The best shape of cluster for the depleted Kondo model on the honeycomb lattice at n = 1

Spin-½ electrons move on an infinite two-dimensional lattice with sites A and B in each cell. Each site i of kind B also has a localized spin ½, labelled i′. Each cell's bonds, with the far end's cell offset in brackets, are A–B, B–A(1,0), B–A(0,1). Each site has three bonds.

  H = −Σ_bonds t T_ij + Σ_sites J_K S_i·S_i′,

with T_ij = Σ_σ (c†_iσ c_jσ + h.c.) and S_i the spin at i. Here t = 1; J_K = 0 on A; J_K = 6 on B. There is n = 1 electron per site, and e is the ground-state energy per site.

Which of these clusters of five sites gives the highest lower bound on e? Sites are named by position, so B10 is site B of cell (1,0).
  (a) A00 B00 A01 B01 A10
  (b) A01 B01 B10 A11 B11
  (c) A01 B01 A10 B10 A11
  (d) B00 A01 B01 A10 B10

Bounds are rounded outwards (lower ones down, upper ones up), and a tiny safety margin can shift even round values. Gaps come from the printed numbers.

Averaging a ground state over the lattice's symmetries keeps its energy and gives equivalent terms equal means. So if a cluster operator h has the same total coefficient, for each type of term, as one cell of H, then 2e = ⟨h⟩, which is at least the lowest level λ of h over all sectors of particle number and Sᶻ. Particle–hole symmetry makes a chemical potential unnecessary. A cluster's means refer to the lowest state of h, or to a mixture if there are several. A cell has three bonds, so with the sites numbered as listed, equal weights are:
cluster | bonds | shape | weight of a bond | of a site (A, B)
(a) | 12 23 25 34 | tree | 3/4 | 1/3, 1/2
(b) | 12 24 34 45 | tree | 3/4 | 1/2, 1/3
(c) | 12 25 34 45 | path | 3/4 | 1/3, 1/2
(d) | 12 14 23 45 | path | 3/4 | 1/2, 1/3

Upper bounds come from trial states. Uncorrelated sites, filled at random so as to minimize just the on-site terms, have energy −2.25. A Fermi sea among frozen local spins (a net spin of 0.25 per site) gives e ≤ −1.7772. Separate strips holding 13/15 of the bonds, in matrix-product states of bond dimension 120, give e ≤ −2.5656. A gap is the distance from a lower bound to −2.5656, relative to the energy −2.25 + 2.5656 = 0.3156 gained over the uncorrelated sites.

N lists the particle numbers in one optimal mixture, with uncertified probabilities.
cluster | equal weights | optimized weights | gap | N | seconds
(a) | −2.8292 | −2.6315 | 21% | 3 (0.025), 4 (0.248), 5 (0.453), 6 (0.248), 7 (0.019), others (0.007) | 0.4
(b) | −3.0353 | −2.8409 | 87% | 5 | 0.6
(c) | −2.8260 | −2.8243 | 82% | 4 (0.25), 5 (0.50), 6 (0.25) | 0.1
(d) | −3.0579 | −2.8411 | 87% | 5 | 0.4

Cluster (a) is best after optimization, while with equal weights (c) is best. Reweighting helps (d) most, by 0.2168.

The weights of (d) round to
  h = −2.97(T_12 + T_14)/2 − 0.03(T_23 + T_45)/2 + 5.94 S_1·S_1′ + 0.06(S_3·S_3′ + S_5·S_5′)/2.
With 0, 1, 2, … electrons the lowest levels are about 0.00, −5.29, −5.63, −5.656, −5.680, −5.683, −5.680, −5.656, −5.63, −5.29, 0.00. The proved minimum gives e ≥ −5.6826/2 = −2.8413. A separate certificate, not shown, has less rounded coefficients, and its own minimum over all particle numbers gives −2.8411.

The weights of (c) round to
  h = −1.42(T_12 + T_34)/2 − 1.58(T_25 + T_45)/2 + 6(S_2·S_2′ + S_4·S_4′)/2.
The levels are about 0.00, −2.78, −5.34, −5.57, −5.648, −5.648, −5.648, −5.57, −5.34, −2.78, 0.00. The proved minimum gives e ≥ −5.6485/2 ≥ −2.8243.

For (a), h is the sum over rows of the coefficient times the average of the operators.
operators | equal share | mean at equal shares (uncertified) | optimized coefficient, rounded
T_ij, total −3:
  T_12, T_25 | 1/2 | 0.83 | −2
  T_23 | 1/4 | 0.76 | −1
  T_34 | 1/4 | 0.72 | 0
S_i·S_i′ on B, total 6:
  S_2·S_2′ | 1/2 | −0.44 | 6
  S_4·S_4′ | 1/2 | −0.66 | 0
The levels are about 0.00, −5.09, −5.263, −5.263, −5.263, −5.263, −5.263, −5.263, −5.263, −5.09, 0.00. The proved minimum gives e ≥ −5.2630/2 = −2.6315. Equal weights let ⟨S_2·S_2′⟩ exceed ⟨S_4·S_4′⟩ by 0.22, and the optimum brings both to about −0.60. Site 4 ends up unused.

The gap 0.0659 of (a) splits among the terms of H by the difference of their uncertified means:
term | coefficient per site | mean in the bound | in the best trial state | part of the gap
T_ij | −1.5 | 0.5525 | 0.4386 | 0.171
S_i·S_i′ on B | 3 | −0.6009 | −0.6359 | −0.105

Two shapes can share H, each adding its own λ. Pairing (a) with (b), (c) or (d) gains nothing at this precision.

Result: −2.6315 ≤ e ≤ −2.5656, a gap of 21%. The lower bound comes from cluster (a), as worked above.

With J_K set to zero, the optimized bounds become (a) −1.7321, (b) −1.7321, (c) −2.0001 and (d) −2.0001, so now (a) and (b) tie for best.